Boundary terms in a cluster bound for the extended Hubbard model of poly(isothianaphthene-1,3-diyl oxide)

An infinite chain of C8H4OS units is modelled by one π orbital on each of the sites A, B, C, D, F, G, L, M (carbon); E (sulfur); O (two-coordinate oxygen). Each cell's bonds, with the far end's cell offset in brackets, are of seven types:
  α: A–B, C–D, with t = 2.6
  β: F–G, L–M, with t = 2.6
  γ: B–C, with t = 2.2
  δ: B–F, C–M, with t = 2.2
  ζ: G–L, with t = 2.2
  θ: D–O, O–A(1), with t = 1.8
  ι: A–E, D–E, with t = 1.7
Coordination numbers are 3 for A, B, C and D, and 2 for E, F, G, L, M and O.

  H = Σ_bonds [−t T_ij + V q_i q_j] + Σ_sites [(U/2) q_i² + ε q_i],

with T_ij = Σ_σ (c†_iσ c_jσ + h.c.) and q_i = n_i − Z_i. Here V = 1 and U = 5; ε = 0, Z = 1 on A, B, C, D, F, G, L and M; ε = 0, Z = 2 on E; ε = −2, Z = 2 on O. Energies are in eV. There are n = 23/20 electrons per site, or 23/2 per cell (the neutral chain has 12 per cell, so it is doped), and e is the ground-state energy per site.

Take the clusters I = A0 B0 F0 G0 L0 and II = B0 C0 D0 E0 O0, with sites numbered 1 to 5 in that order. Sites are named by position, so B1 is site B of cell 1. Which equalities between the means of equivalent operators raise their lower bound on e most, starting from equal weights?

Bounds are rounded outwards (lower ones down, upper ones up). Gaps and percentages come from the printed numbers.

Averaging a ground state over the lattice's symmetries keeps its energy and gives equivalent terms equal means. The equivalent sites are A ~ D, B ~ C, F ~ M and G ~ L. So if a cluster operator h has the same total coefficient, for each type of term, as one cell of H − μ Σ q_i, then 10e + 0.5μ = ⟨h⟩, which is at least the lowest level λ of h over all sectors of particle number and Sᶻ. Each bound has its own best μ, and a cluster's means refer to a mixture of the lowest states of h with the right density. Cluster I has the bonds α 12, β 34, δ 23, ζ 45. Cluster II has the bonds α 23, γ 12, θ 35, ι 34. Equal weights on all their symmetric copies give
  h on I = −2.6 T_12 − 5.2 T_34 − 4.4 T_23 − 2.2 T_45 + 2.5(q_1² + q_4² + q_5²) + (5/3) q_2² + 5 q_3² + (q_1 q_2 + q_4 q_5) + 2(q_2 q_3 + q_3 q_4) − μ[(q_1 + q_4 + q_5) + (2/3) q_2 + 2 q_3],
  h on II = −2.6 T_23 − 2.2 T_12 − 3.6 T_35 − 3.4 T_34 + 2.5(q_3² + q_4² + q_5²) + (5/3)(q_1² + q_2²) + (q_1 q_2 + q_2 q_3) + 2(q_3 q_4 + q_3 q_5) − 2 q_5 − μ[(q_3 + q_4 + q_5) + (2/3)(q_1 + q_2)],
and, adding the two λ, e ≥ −2.4776 at μ ≈ 1.17. The largest sector has 100 states. Some of the means that should agree are (uncertified)
  q_1² in I 0.355, q_3² in II 0.483;
  q_2² in I 0.432, q_1² in II 0.399, q_2² in II 0.411;
  q_4² in I 0.419, q_5² in I 0.270;
  T_12 in I 1.484, T_23 in II 0.763;
  q_1 q_2 in I −0.236, q_2 q_3 in II −0.092;
  q_1 in I 0.131, q_3 in II −0.161;
  q_2 in I −0.032, q_1 in II −0.149, q_2 in II 0.024;
  q_4 in I −0.017, q_5 in I 0.149.

Upper bounds come from trial states. Uncorrelated sites, filled at random so as to minimize just the on-site terms, have energy about 0.1278. A Hartree–Fock state (local spins up to 0.08, a net spin of 0.03 per site) gives e ≤ −1.8703. Matrix-product states of bond dimension 16, 40 and 100 give e ≤ −1.8720, −1.9361 and −1.9611. A gap is the distance from a lower bound to −1.9611, relative to the energy 0.1278 + 1.9611 = 2.0889 gained over the uncorrelated sites.

If operators O₁ and O₂ are equivalent in the lattice, a multiple of O₁ − O₂ may be added to h, and the best one forces ⟨O₁⟩ = ⟨O₂⟩. We write S_i for the spin at i and Y_ij = Σ_σ (c†_iσ c_jσ + h.c.)(n_i,−σ − n_j,−σ)². For the five types of operator whose means disagree most, among simple ones on up to three orbitals, imposing just the most violated relation gives
  Y_12 in I − Y_23 in II, with mean 0.785: e ≥ −2.4309;
  T_12 in I − T_23 in II, with mean 0.721: e ≥ −2.4353;
  T_24 in II − T_14 in II, with mean 0.336: e ≥ −2.4704;
  q_1 in I − q_3 in II, with mean 0.292: e ≥ −2.4584;
  S_2·S_3 in II − S_1·S_2 in I, with mean 0.231: e ≥ −2.4363.
Each step below makes such trials and keeps the best, reoptimizing all coefficients. An arrow is a translation, and ~ another symmetry.
step | O₁ | O₂ | their sites | ⟨O₁⟩, ⟨O₂⟩ before | both after | lower bound | its rise as a share of the starting gap
1 | Y_12 in I | Y_23 in II | A0 B0 ~ C0 D0 | 1.225, 0.440 | 0.654 | −2.4309 | 9.0%
2 | q_1 in I | q_3 in II | A0 ~ D0 | 0.151, −0.139 | −0.038 | −2.4227 | 1.6%
3 | q_3² in II | q_1² in I | D0 ~ A0 | 0.461, 0.200 | 0.418 | −2.3892 | 6.5%
4 | Y_24 in II | Y_14 in II | C0 E0 ~ B0 E0 | −0.139, −0.397 | −0.207 | −2.3819 | 1.4%
5 | q_4² in I | q_5² in I | G0 ~ L0 | 0.423, 0.263 | 0.395 | −2.3677 | 2.7%
6 | q_2 in II | q_1 in II | C0 ~ B0 | 0.062, −0.130 | −0.015 | −2.3638 | 0.8%
7 | T_12 in I | T_23 in II | A0 B0 ~ C0 D0 | 1.144, 1.043 | 1.095 | −2.3581 | 1.1%
8 | q_2² in I | q_1² in II | B0 → B0 | 0.448, 0.347 | 0.417 | −2.3540 | 0.8%
9 | q_5 in I | q_4 in I | L0 ~ G0 | 0.124, −0.003 | 0.034 | −2.3521 | 0.4%
10 | q_1² T_24 in II | q_2² T_14 in II | B0 C0 E0 ~ C0 B0 E0 | −0.147, −0.201 | −0.177 | −2.3509 | 0.2%
11 | S_1·S_2 in I | S_2·S_3 in II | A0 B0 ~ C0 D0 | −0.129, −0.149 | −0.144 | −2.3502 | 0.1%
12 | q_2² in II | q_2² in I | C0 ~ B0 | 0.443, 0.418 | 0.428 | −2.3493 | 0.2%

At step 5 the largest mismatch, 0.189 between q_2 in II and q_1 in II, would have gained 0.0040, against 0.0142 for the one kept. Steps 1, 4, 10 and 11 bring in operators that h did not contain. Rounded to three decimals, the final certificate, at μ = 0.438, adds to h
  0.542(Y_12 in I − Y_23 in II) + 0.525(q_1 in I − q_3 in II) + 2.576(q_3² in II − q_1² in I) + 0.331(Y_24 in II − Y_14 in II) + 2.002(q_4² in I − q_5² in I) + 0.53(q_2 in II − q_1 in II) + 1.051(T_12 in I − T_23 in II) + 0.83(q_2² in I − q_1² in II) + 0.29(q_5 in I − q_4 in I) + 0.41(q_1² T_24 in II − q_2² T_14 in II) + 0.916(S_1·S_2 in I − S_2·S_3 in II) + 0.67(q_2² in II − q_2² in I).
With 0, 1, 2, … electrons the lowest levels are about 19.71, 4.11, −7.17, −11.17, −13.536, −13.536, −13.537, −11.61, −8.27, 1.70, 15.79 on I; 45.55, 26.55, 12.04, 4.09, −1.59, −6.37, −9.737, −9.737, −8.86, −1.38, 8.70 on II. The proved minima give e ≥ [−13.5366 − 9.7375 − 0.438 × 0.5]/10 ≥ −2.3494. A separate certificate, not shown, has less rounded coefficients, and its own minima over all particle numbers give −2.3493.

Optimizing the weights of H's terms imposes 10 relations and gives −2.3550. Whole families, with P_ij = c†_i↑ c†_i↓ c_j↓ c_j↑ + h.c., X_ij = Σ_σ (c†_iσ c_jσ + h.c.)(n_i,−σ − ½), S_ij = ½ c†_i σ c_j + h.c. (σ being the Pauli matrices) and R_kij = c†_k↑ c†_k↓ (c_i↓ c_j↑ + c_j↓ c_i↑) + h.c., add to that:
family | more relations | lower bound | share of that gap closed
+ T_ij | 1 | −2.3494 | 1.4%
+ Y_ij | 2 | −2.3501 | 1.2%
+ q_k² T_ij | 1 | −2.3504 | 1.2%
+ X_ij | 6 | −2.3507 | 1.1%
+ S_i·S_j | 2 | −2.3520 | 0.8%
+ S_k·S_ij | 1 | −2.3522 | 0.7%
+ q_k T_ij | 1 | −2.3522 | 0.7%
+ R_kij | 1 | −2.3529 | 0.5%
+ P_ij | 2 | −2.3533 | 0.4%
+ q_i q_j | 1 | −2.3534 | 0.4%
+ q_i q_j² | 6 | −2.3535 | 0.4%
+ q_k² S_i·S_j | 1 | −2.3535 | 0.4%
+ the families on up to two orbitals together | 22 | −2.3472 | 2.0%
+ the families on up to three orbitals together | 28 | −2.3469 | 2.1%
The first eight families' largest mismatches at the optimized weights are T_24 in II −0.271 against T_14 in II −0.592; Y_24 in II −0.132 against Y_14 in II −0.322; q_1² T_24 in II −0.122 against q_2² T_14 in II −0.259; X_42 in II −0.094 against X_41 in II −0.212; S_2·S_4 in II 0.006 against S_1·S_4 in II −0.042; S_1·S_24 in II 0.181 against S_2·S_14 in II 0.098; q_1 T_24 in II 0.189 against q_2 T_14 in II 0.096; R_214 in II −0.102 against R_124 in II −0.192.
The families q_i² q_j² and q_k S_i·S_j, with three relations in all, gain next to nothing alone and have no row. The last row took 0.5 s from a warm start, and the twelve chosen relations reach 98% of its gain over their starting point.

The gap 0.3858 of the best bound splits among the terms of H by the difference of their uncertified means:
term | coefficient per site | mean in the bound | in the best trial state | part of the gap
q_i² on A and D | 0.5 | 0.41206 | 0.38953 | −0.011
q_i² on B and C | 0.5 | 0.42692 | 0.41529 | −0.006
q_i² on E | 0.25 | 0.38117 | 0.30928 | −0.018
q_i² on F and M | 0.5 | 0.41315 | 0.37954 | −0.017
q_i² on G and L | 0.5 | 0.38899 | 0.38209 | −0.003
q_i² on O | 0.25 | 0.26084 | 0.19529 | −0.016
q_i on O | −0.2 | −0.24423 | −0.18633 | −0.012
T_ij on α bonds | −0.52 | 1.07971 | 1.27806 | −0.103
q_i q_j on α bonds | 0.2 | −0.14100 | −0.17652 | −0.007
T_ij on β bonds | −0.52 | 1.29379 | 1.53312 | −0.124
q_i q_j on β bonds | 0.2 | −0.18394 | −0.23349 | −0.010
T_ij on γ bonds | −0.22 | 1.49041 | 0.88505 | 0.133
q_i q_j on γ bonds | 0.1 | −0.25208 | −0.09550 | 0.016
T_ij on δ bonds | −0.44 | 1.37759 | 0.90426 | 0.208
q_i q_j on δ bonds | 0.2 | −0.21784 | −0.10382 | 0.023
T_ij on ζ bonds | −0.22 | 1.31599 | 0.92854 | 0.085
q_i q_j on ζ bonds | 0.1 | −0.18364 | −0.10481 | 0.008
T_ij on θ bonds | −0.36 | 0.93254 | 0.61763 | 0.113
q_i q_j on θ bonds | 0.2 | −0.09806 | −0.05058 | 0.009
T_ij on ι bonds | −0.34 | 1.13321 | 0.81967 | 0.107
q_i q_j on ι bonds | 0.2 | −0.13146 | −0.07586 | 0.011

Result: −2.3469 ≤ e ≤ −1.9611 eV, a gap of 18%. The lower bound comes from adding the families on up to three orbitals together, by a separate certificate that is not shown. The best mean-field energy found, −1.8703, is too high by 0.0908 to 0.4766.